Ground-state bootstrap of an anharmonic well in a magnetic field

A spinless particle of unit mass and charge moves in ℝ³, with ħ = 1, in a uniform field B = 4 along z. H = ½(p − A)² + V, with A = ½B(−y, x, 0) and
  V = 0.25(x² − 2)² + y² + 0.5x²y² + 0.25(z − y)².
Bound the ground energy E₀ on both sides.

Bounds, including those on trial energies, are rounded outwards (lower ones down, upper ones up). Widths, growth factors and percentages come from the printed numbers, and keep two significant digits.

Expanded,
  H = 0.5p_x² + 0.5p_y² + 0.5p_z² − 2xp_y + 2yp_x + 0.25x⁴ + 0.5x²y² + x² + 3.25y² − 0.5yz + 0.25z² + 1.
Means are averaged over the symmetries x → −x with complex conjugation; (x, y, z) → (−x, −y, −z). The equations of motion are
  i[H, x] = p_x + 2y
  i[H, y] = p_y − 2x
  i[H, z] = p_z
  i[H, p_x] = 2p_y − x³ − xy² − 2x
  i[H, p_y] = −2p_x − x²y − 6.5y + 0.5z
  i[H, p_z] = 0.5y − 0.5z
and stationarity gives
  O = xy: ⟨xp_y⟩ + ⟨yp_x⟩ − 2⟨x²⟩ + 2⟨y²⟩ = 0
  O = xp_x: ⟨p_x²⟩ + 2⟨xp_y⟩ + 2⟨yp_x⟩ − ⟨x⁴⟩ − ⟨x²y²⟩ − 2⟨x²⟩ = 0
  O = yp_y: ⟨p_y²⟩ − 2⟨xp_y⟩ − 2⟨yp_x⟩ − ⟨x²y²⟩ − 6.5⟨y²⟩ + 0.5⟨yz⟩ = 0
  O = zp_z: ⟨p_z²⟩ + 0.5⟨yz⟩ − 0.5⟨z²⟩ = 0
No operator lowers the ground energy, so ⟨O†[H, O]⟩ ≥ 0:
  O = x − iy: −⟨xp_y⟩ + ⟨yp_x⟩ + 2⟨x²⟩ + 2⟨y²⟩ + 1 ≥ 0
  O = p_x + ip_y: −2⟨p_x²⟩ − 2⟨p_y²⟩ + ⟨x³p_y⟩ − ⟨x²yp_x⟩ + ⟨xy²p_y⟩ + 2⟨xp_y⟩ − 6.5⟨yp_x⟩ + 0.5⟨zp_x⟩ + 2⟨x²⟩ + 0.5⟨y²⟩ + 4.25 ≥ 0
  O = p_x − ip_y: 2⟨p_x²⟩ + 2⟨p_y²⟩ − ⟨x³p_y⟩ + ⟨x²yp_x⟩ − ⟨xy²p_y⟩ − 2⟨xp_y⟩ + 6.5⟨yp_x⟩ − 0.5⟨zp_x⟩ + 2⟨x²⟩ + 0.5⟨y²⟩ + 4.25 ≥ 0
  O = p_x − ix: −⟨p_x²⟩ + 2⟨xp_y⟩ − 2⟨yp_x⟩ − ⟨x⁴⟩ − ⟨x²y²⟩ − 0.5⟨x²⟩ + 0.5⟨y²⟩ + 1.5 ≥ 0
  O = p_z − iz: −⟨p_z²⟩ + 0.5⟨yz⟩ − 0.5⟨z²⟩ + 0.75 ≥ 0
Products of x and p are Weyl-ordered.

The lowest Landau level and V ≥ 0 give E₀ ≥ 2. With mixed moments, H equals 2.46 + 0.5x²y² + Σ v†Gv, where the positive pivots of G's Gaussian elimination show that it is a sum of squares:
  v = (x², 1), G = [0.25, −0.505; −0.505, 1.047], pivots ≈ 0.25, 0.027
    v†Gv = 0.25x⁴ − 1.01x² + 1.047
  v = (p_z, p_y, ip_x, iz, iy, x), G = [0.5, 0, −0.063, −0.346, 0.176, 0; 0, 0.5, −0.463, 0.05, −1.22, −1; −0.063, −0.463, 0.5, 0, 1, 0.941; −0.346, 0.05, 0, 0.25, −0.25, −0.1; 0.176, −1.22, 1, −0.25, 3.25, 2.42; 0, −1, 0.941, −0.1, 2.42, 2.01], pivots ≈ 0.50, 0.50, 0.063, 0.0055, 0.028, 0.0054
    v†Gv = 0.5p_x² + 0.5p_y² + 0.5p_z² − 2xp_y + 2yp_x + 2.01x² + 3.25y² − 0.5yz + 0.25z² − 2.507
So E₀ ≥ 2.46.

By themselves, squares O†O with O above weight 2 add nothing, since their leading terms can't cancel. They count in the rows that impose both ⟨O†O⟩ ≥ 0 and ⟨O†[H, O]⟩ ≥ 0. The weights are 1 for x and y and 2 for z and each momentum. The table has the least and greatest ⟨H⟩ that the constraints allow, for all O up to a weight, from exactly checked semidefinite duals. The width between them is relative to E₀ − min V ≈ 3.09.

constraints | free moments | lower | upper | width | seconds
squares only | 15 | 2.50 | none | — | 0.05
both, weight 2 | 10 | 2.50 | 3.28 | 0.25 | 0.08
both, weight 3 | 34 | 3.044 | 3.25 | 0.067 | 0.2
both, weight 4 | 64 | 3.09066 | 3.104 | 0.0043 | 2
both, weight 5 | 146 | 3.0910944 | 3.0934 | 7.5×10⁻⁴ | 20
both, weight 6 | 236 | 3.09109664 | 3.09109668 | 1.3×10⁻⁸ | 220

A trial state with 24 oscillator states a mode gives E₀ ≤ 3.09109665. With constraints left out at weight 4, each bound's distance from the opposite end of the best interval, [3.09109664, 3.09109665], grows by the factor in brackets:

restriction | lower | upper
momenta appear in no product | 2.90 (×440) | 3.26 (×13)
no product of two momenta | 3.080 (×25) | 3.140 (×3.8)
no O above weight 2 mixes variables | 3.037 (×120) | 3.191 (×7.7)
⟨O†[H, O]⟩ ≥ 0 only to weight 3, stationarity kept | 3.044 (×110) | 3.25 (×12)
⟨O†O⟩ only to weight 3 | 3.0829 (×19) | 3.142 (×3.9)

With ⟨H⟩ at most the trial state's energy, the constraints bound other means, beside uncertified values.

mean of | certified at weight 4 | an optimum with squares only
L = xp_y − yp_x | [2.124, 2.160] | 3.34
x² + y² | [1.462, 1.479] | 2.13
x² − y² | [1.161, 1.174] | 1.88
(x² + y²)² | [3.283, 3.328] | not fixed

The trial states (x + iy)ᵐ exp(−(x² + y²)/4v − z²/2.84) have energies
  m = 0: 0.25/v + 38441/28400 + 4.25v + 1.25v² ≤ 3.485 at v = 0.23
  m = 1: 0.5/v − 18359/28400 + 8.5v + 3.75v² ≤ 3.678 at v = 0.22
At B = 0, weight 4 and a trial state put the ground energy in [1.97646, 1.97676], so the diamagnetic shift is in [1.114336, 1.114637]. Keeping the zero-field state adds B²⟨x² + y²⟩/8 ≈ 2.59, which is 130% above the shift's upper bound. In other fields, at weight 4:

B | E₀ | ⟨xp_y − yp_x⟩
2 | [2.3466, 2.3492] | [0.596, 0.610]
6 | [3.919, 3.932] | [4.00, 4.21]
8 | [4.805, 4.817] | [5.95, 6.13]